Staging in an intercalation compound, with V₄, V₅, V₆, V₇ and μ

Each gallery of an infinite layered host is empty or full, n = 0 or 1, and full galleries must be at least 4 apart. The energy is the sum over i of w = V₄nᵢ₋₄nᵢ + V₅nᵢ₋₅nᵢ + V₆nᵢ₋₆nᵢ + V₇nᵢ₋₇nᵢ − μnᵢ. Bound the least energy per gallery, E₀, over all sequences, for (V₄, V₅, V₆, V₇, μ) = (7, 6, −7, 8, 21), (1, 2, −1, −2, 5) and (9, 5, 2, 5, 25).

A sequence is a walk v → v′ on 14 states, the last seven symbols, and w(x) is the cost of appending x, with × if that is forbidden. For any function u, u(v′) − u(v) telescopes, so E₀ ≥ min [w + u(v′) − u(v)] over all steps. Any cycle's mean cost is an upper bound, and the best u reaches the minimum mean cycle.

For (7, 6, −7, 8, 21), no step is cheaper than appending 1 to 0100000, so E₀ ≥ −7 − 21 = −28.

v | w(0) | w(1)
0000000 | 0 | −21
0000001 | 0 | ×
0000010 | 0 | ×
0000100 | 0 | ×
0001000 | 0 | −14
0010000 | 0 | −15
0010001 | 0 | ×
0100000 | 0 | −28
0100001 | 0 | ×
0100010 | 0 | ×
1000000 | 0 | −13
1000001 | 0 | ×
1000010 | 0 | ×
1000100 | 0 | ×

Write the state as abdegmq. A linear program finds the best polynomial u of each degree.
Karp's algorithm finds the cycle (000001), which gives E₀ ≤ −14/3. Gaps are relative to the full range of the energy per gallery, from the minimum to the maximum mean cycle, 14/3.
Degree 1, 7 coefficients: u = (28g + 56m + 77q − 35b − 28d)/5 gives E₀ ≥ −28/5, a gap of 20%.
Degree 2, 13 coefficients: u = (14a + 14d + 28e + 42g + 56m + 56q − 14ag − 28am)/3 gives E₀ ≥ −14/3. Then no excess Δ = w + u(v′) − u(v) + 14/3 is negative:

v | u | Δ(0) | Δ(1)
0000000 | 0 | 14/3 | 7/3
0000001 | 56/3 | 14/3 | ×
0000010 | 56/3 | 0 | ×
0000100 | 14 | 0 | ×
0001000 | 28/3 | 0 | 14/3
0010000 | 14/3 | 0 | 11/3
0010001 | 70/3 | 0 | ×
0100000 | 0 | 28/3 | 0
0100001 | 56/3 | 0 | ×
0100010 | 56/3 | 0 | ×
1000000 | 14/3 | 0 | 17/3
1000001 | 70/3 | 0 | ×
1000010 | 14 | 14/3 | ×
1000100 | 14 | 0 | ×

Δ vanishes along 1000001 → 0000010 → 0000100 → 0001000 → 0010000 → 0100000 → 1000001, which repeats (000001), which is stage 6, so E₀ = (V₆ − μ)/6 = −14/3. No other cycle ties. A cheapest fault, …(000001) 0001000001 (000001)…, pays 14/3 on 0001000 → 0010001. Now vary μ alone. As E₀ is concave, certificates at the crossings and limits (not shown) prove the whole table.

a ground state | E₀ | range
(0) | 0 | μ ≤ −7
(000001) | (−7 − μ)/6 | −7 ≤ μ ≤ 35
(0001) | (7 − μ)/4 | μ ≥ 35

For (1, 2, −1, −2, 5), no step is cheaper than appending 1 to 1000000, so E₀ ≥ −2 − 5 = −7.

v | w(0) | w(1)
0000000 | 0 | −5
0000001 | 0 | ×
0000010 | 0 | ×
0000100 | 0 | ×
0001000 | 0 | −4
0010000 | 0 | −3
0010001 | 0 | ×
0100000 | 0 | −6
0100001 | 0 | ×
0100010 | 0 | ×
1000000 | 0 | −7
1000001 | 0 | ×
1000010 | 0 | ×
1000100 | 0 | ×

Karp's algorithm finds the cycle (0001), which gives E₀ ≤ −1. Gaps are relative to the full range, 1.
Degree 1, 7 coefficients: u = (7e + 14g + 21m + 28q)/5 gives E₀ ≥ −7/5, a gap of 40%.
Degree 2, 13 coefficients: u = e + 2g + 3m + 4q + 2ag + am + 2aq + bm − 2a − b gives E₀ ≥ −1. Then no excess Δ = w + u(v′) − u(v) + 1 is negative:

v | u | Δ(0) | Δ(1)
0000000 | 0 | 1 | 0
0000001 | 4 | 0 | ×
0000010 | 3 | 0 | ×
0000100 | 2 | 0 | ×
0001000 | 1 | 0 | 0
0010000 | 0 | 0 | 1
0010001 | 4 | 0 | ×
0100000 | −1 | 0 | 0
0100001 | 3 | 0 | ×
0100010 | 3 | 0 | ×
1000000 | −2 | 3 | 0
1000001 | 4 | 0 | ×
1000010 | 2 | 1 | ×
1000100 | 2 | 0 | ×

Δ vanishes along 0010001 → 0100010 → 1000100 → 0001000 → 0010001, which repeats (0001), which is stage 4, so E₀ = (V₄ − μ)/4 = −1. Other cycles, such as (000001) and (0000001), have no excess either. In all, 13 steps on 11 states lie on such cycles. The largest eigenvalue of their adjacency matrix is the root 1.2207 of x⁴ − x − 1, whose logarithm, 0.199, is the residual entropy per gallery. Now vary μ alone.

a ground state | E₀ | range
(0) | 0 | μ ≤ −2
(0000001) | (−2 − μ)/7 | −2 ≤ μ ≤ 5
(0001) | (1 − μ)/4 | μ ≥ 5

For (9, 5, 2, 5, 25), no step is cheaper than appending 1 to 0000000, so E₀ ≥ −25.

v | w(0) | w(1)
0000000 | 0 | −25
0000001 | 0 | ×
0000010 | 0 | ×
0000100 | 0 | ×
0001000 | 0 | −16
0010000 | 0 | −20
0010001 | 0 | ×
0100000 | 0 | −23
0100001 | 0 | ×
0100010 | 0 | ×
1000000 | 0 | −20
1000001 | 0 | ×
1000010 | 0 | ×
1000100 | 0 | ×

Karp's algorithm finds the cycle (0001), which gives E₀ ≤ −4. Gaps are relative to the full range, 4.
Degree 1, 7 coefficients: u = 5e + 10g + 15m + 20q gives E₀ ≥ −5, a gap of 25%.
Degree 2, 13 coefficients: u = b + 5d + 9e + 13g + 17m + 21q − bm − bq − 5dq gives E₀ ≥ −4. Then no excess Δ = w + u(v′) − u(v) + 4 is negative:

v | u | Δ(0) | Δ(1)
0000000 | 0 | 4 | 0
0000001 | 21 | 0 | ×
0000010 | 17 | 0 | ×
0000100 | 13 | 0 | ×
0001000 | 9 | 0 | 0
0010000 | 5 | 0 | 0
0010001 | 21 | 0 | ×
0100000 | 1 | 3 | 1
0100001 | 21 | 0 | ×
0100010 | 17 | 0 | ×
1000000 | 0 | 4 | 5
1000001 | 21 | 0 | ×
1000010 | 17 | 0 | ×
1000100 | 13 | 0 | ×

Δ vanishes along 0010001 → 0100010 → 1000100 → 0001000 → 0010001, which repeats (0001), which is stage 4, so E₀ = (V₄ − μ)/4 = −4. Other cycles, such as (00001), have no excess either. In all, 9 steps on 8 states lie on such cycles. The largest eigenvalue of their adjacency matrix is the root 1.1673 of x⁵ − x − 1, whose logarithm, 0.155, is the residual entropy per gallery. Now vary μ alone.

a ground state | E₀ | range
(0) | 0 | μ ≤ 0
(00000001) | −μ/8 | 0 ≤ μ ≤ 8
(000001) | (2 − μ)/6 | 8 ≤ μ ≤ 20
(00001) | (5 − μ)/5 | 20 ≤ μ ≤ 25
(0001) | (9 − μ)/4 | μ ≥ 25